An electron and a repulsive charge in a hard sphere with a magnetic field

In atomic units and without spin, H = ½(p + A)² + 1/r, with A = 0.2(−y, x, 0), in the continuum ball r < 3, with ψ = 0 at its wall. Enclose E, the lowest level with L_z = 0 and even parity in z. Levels are counted within that sector.

Bounds are rounded outwards (lower ones and floors down, upper ones up). Gaps come from the printed numbers.

Split off U = 0.02(x² + y²), which is at least 0 in the ball. The rest, including 0.2L_z, separates, and local energies bound its first levels:
level | orbital | at least
1 | 1s | 1.279
2 | 3d | 2.382
3 | 2s | 3.173

Try f = (3 − r)Y(0, 0), where Y(ℓ, m) are normalized spherical harmonics with Condon–Shortley signs.
  (x² + y²)Y(0, 0) = r²[(2/3)Y(0, 0) − (2√5/15)Y(2, 0)], and ⟨r²⟩ = 18/7.
With ⟨½p²⟩ = 5/9 and ⟨1/r⟩ = 5/6, E ≤ 5/9 + 5/6 + 6/175 ≤ 1.424, and the variance is 0.6492. Temple's bound E ≥ ⟨H⟩ − variance/(ρ − ⟨H⟩) needs a floor ρ under level 2 but above ⟨H⟩, and 2.382 is one.

With ρ = 2.382 as the floor for level 2, the single function f gives about 1.4232 − 0.6492/0.9588, so E ≥ 0.74. Two orthogonal functions, each normalized, do better:
function | row of H | row of H² | coefficient
(3 − r)Y(0, 0) | 1.4232, −0.4183 | 2.675, −3.342 | 5
(3 − r)(r − 3/2)Y(0, 0) | −0.4183, 3.5400 | −3.342, 18.910 | 1
That mixture has ⟨H⟩ ≈ 34.937/26 ≈ 1.3437, ⟨H²⟩ ≈ 52.365/26 ≈ 2.014 and variance 0.208, so 1.14 ≤ E ≤ 1.35.

Lehmann's lower bound is Temple's for the best mixture. Here it and Ritz's upper bound use polynomials in r, x, y and z that vanish at the wall, and Δ ≈ 1.10 is the distance to level 2.
degree | functions | Lehmann from 2.382 | Ritz | gap/Δ | seconds, given the matrices
1 | 1 | 0.74 | 1.43 | 0.63 | 0.003
2 | 2 | 1.14 | 1.35 | 0.19 | 0.003
3 | 4 | 1.308 | 1.323 | 0.014 | 0.004
4 | 6 | 1.3192 | 1.3209 | 0.0015 | 0.003
5 | 9 | 1.32056 | 1.32071 | 1.4e-4 | 0.004
7 | 16 | 1.32069546 | 1.32069571 | 2.3e-7 | 0.004

The best function has ⟨x² + y²⟩ ≈ 2.02 (f has 1.71), and its largest weights are 0.99965 on Y(0, 0) and 3.5e-4 on Y(2, 0) (uncertified).

Scaling the applied field:
factor | steps in s | level 2's floor before | after | lower | upper
0.1 | 0 | 2.382 | 2.382 | 1.28015 | 1.28016
0.3 | 0 | 2.382 | 2.382 | 1.28348 | 1.28349
0.7 | 0 | 2.382 | 2.382 | 1.29996 | 1.29997
1 | 0 | 2.382 | 2.382 | 1.32069 | 1.32070
1.3 | 0 | 2.382 | 2.382 | 1.34821 | 1.34822